Order of two Bloch levels at k = (0, 1/2) in an oblique lattice with plane group p2

A particle in the infinite continuum has H = −∇² + V, with

V = −0.2 C₁ + 0.2 C₂
C₁ = cos y
C₂ = cos(x − y)

The coordinates are the phases bᵢ·r of the cell's reciprocal basis, so ∇² = ∂x² + 0.5∂x∂y + 1.25∂y², with energies in units of ħ²b₁²/2m. Reciprocal vectors G = (h, j) have integer entries, and |G|² = h² + 0.5hj + 1.25j².

At Bloch vector k = (0, 1/2), sector A is odd under (x, y) → (−x, −y). Sector B is even under (−x, −y). Bound their lowest levels, E_A and E_B, and Δ = E_B − E_A.

Bounds are rounded outwards (lower ones down, upper ones up). Percentages, and bounds on Δ for this V, come from the printed numbers.

Term by term, V ≥ v = −(0.2×1 + 0.2×1) = −0.4.

Sector A has symmetrized waves of kinetic energy 0.3125, 1.0625, 1.5625, …, of which six are needed.

function | kinetic energy t | mean square
f₁ = sin(y/2) | 0.3125 | 1/2
f₂ = sin(x − y/2) | 1.0625 | 1/2
f₃ = sin(x + y/2) | 1.5625 | 1/2
f₄ = sin(3y/2) | 2.8125 | 1/2
f₅ = sin(x − 3y/2) | 3.0625 | 1/2
f₆ = sin(2x − 3y/2) | 5.3125 | 1/2

C₁f₁ = −(1/2) f₁ + (1/2) f₄
C₂f₁ = (1/2) f₂ − (1/2) f₅
Vf₁ = 0.1 f₁ + 0.1 f₂ − 0.1 f₄ − 0.1 f₅
C₁f₂ = (1/2) f₃ + (1/2) f₅
C₂f₂ = (1/2) f₁ + (1/2) f₆
Vf₂ = 0.1 f₁ − 0.1 f₃ − 0.1 f₅ + 0.1 f₆

So f₁ has energy θ = 0.3125 + 0.1 = 0.4125, and squared couplings (after normalization) w₂ = 0.1² = 0.01, w₄ = 0.1² = 0.01 and w₅ = 0.1² = 0.01. Orthogonal to f₁ and f₂, H ≥ t + v ≥ 1.5625 − 0.4 = 1.1625. So E = 0.3891 is a lower bound if the Schur complement of H − E on f₁ and f₂ is nonnegative. Each other function lowers that by at most the product of its couplings over t + v − E, which leaves 1/2 × [[a, b], [b, c]], with
a = 0.0234 − 0.01/2.0234 − 0.01/2.2734 ≥ 0.01405
c = 0.6734 − 0.01/0.7734 − 0.01/2.2734 − 0.01/4.5234 ≥ 0.65386
|b| = |0.1 − 0.01/2.2734| ≤ 0.09561
As a > 0 and ac ≥ b², E_A ≥ 0.3891. From above, f₁ + u f₂ has energy (0.4125 + 0.2 u + 1.0625 u²)/(1 + u²), and u = −0.15 gives E_A ≤ 0.3975.

Sector B starts at t = 0.3125, 1.0625, 1.5625, …, of which six are needed.

function | t | mean square
g₁ = cos(y/2) | 0.3125 | 1/2
g₂ = cos(x − y/2) | 1.0625 | 1/2
g₃ = cos(x + y/2) | 1.5625 | 1/2
g₄ = cos(3y/2) | 2.8125 | 1/2
g₅ = cos(x − 3y/2) | 3.0625 | 1/2
g₆ = cos(2x − 3y/2) | 5.3125 | 1/2

C₁g₁ = (1/2) g₁ + (1/2) g₄
C₂g₁ = (1/2) g₂ + (1/2) g₅
Vg₁ = −0.1 g₁ + 0.1 g₂ − 0.1 g₄ + 0.1 g₅
C₁g₂ = (1/2) g₃ + (1/2) g₅
C₂g₂ = (1/2) g₁ + (1/2) g₆
Vg₂ = 0.1 g₁ − 0.1 g₃ − 0.1 g₅ + 0.1 g₆

Here θ = 0.3125 − 0.1 = 0.2125, and w₂ = 0.1² = 0.01, w₄ = 0.1² = 0.01 and w₅ = 0.1² = 0.01. Keeping g₁ and g₂, with E = 0.1912 below 1.5625 − 0.4:
a = 0.0213 − 0.01/2.2213 − 0.01/2.4713 ≥ 0.01275
c = 0.8713 − 0.01/0.9713 − 0.01/2.4713 − 0.01/4.7213 ≥ 0.85484
|b| = |0.1 + 0.01/2.4713| ≤ 0.10405
As a > 0 and ac ≥ b², E_B ≥ 0.1912. From above, g₁ + u g₂ has energy (0.2125 + 0.2 u + 1.0625 u²)/(1 + u²), and u = −0.12 gives E_B ≤ 0.2010.

So far −0.2063 ≤ Δ ≤ −0.1881, which already puts B lower. Now let P project on a sector's n functions of least kinetic energy, listed above or not. Ritz's upper bound ignores the rest. Schur's lower bound keeps the couplings to them, but lowers V to −0.4 among them. Aronszajn's lowers W = V + 0.4 ≥ 0 to WP(PWP)⁻¹PW, and also bounds the second level, which Temple's inequality needs.

sector | n | Ritz (upper) | Schur | Aronszajn | Temple | (upper − best lower)/splitting | time
A | 1 | 0.413 | 0.369 | 0.372 | 0.312 | 21% | 3 ms
A | 3 | 0.3973 | 0.3891 | 0.3893 | 0.3707 | 4.0% | 3 ms
A | 7 | 0.390466 | 0.390406 | 0.390407 | 0.390022 | 0.030% | 4 ms
A | 17 | 0.39041137 | 0.39041135 | 0.39041135 | 0.39041116 | 1.0×10⁻⁵% | 4 ms
B | 1 | 0.213 | 0.183 | 0.185 | 0.152 | 14% | 3 ms
B | 3 | 0.2008 | 0.1912 | 0.1917 | 0.1742 | 4.6% | 3 ms
B | 7 | 0.192654 | 0.192610 | 0.192611 | 0.192380 | 0.022% | 2 ms
B | 17 | 0.19261335 | 0.19261334 | 0.19261334 | 0.19261322 | 5.1×10⁻⁶% | 3 ms

Hence −0.19779803 ≤ Δ ≤ −0.19779800, and B is lower. Among all the levels at this k (uncertified), E_A is band 2 and E_B is band 1.

First-order perturbation theory gives Δ = −0.2. Second order gives 0.4125 − 0.01/0.75 − 0.01/2.5 − 0.01/2.75 ≈ 0.39153 for A, which is provably too high, by about 0.57% of |Δ|. For B it gives 0.2125 − 0.01/0.75 − 0.01/2.5 − 0.01/2.75 ≈ 0.19153, which is provably too low, by about 0.55% of |Δ|.

By Hellmann–Feynman, ⟨C⟩ is a level's slope in that term's amplitude. The means in the converged states are uncertified, and the last column is proved.

term | mean in f₁ | in state A | in g₁ | in state B | Δ without the term
C₁ | −1/2 | −0.45 | 1/2 | 0.54 | [−0.000001, 0.000001]
C₂ | 0 | −0.18 | 0 | −0.16 | [−0.200, −0.199]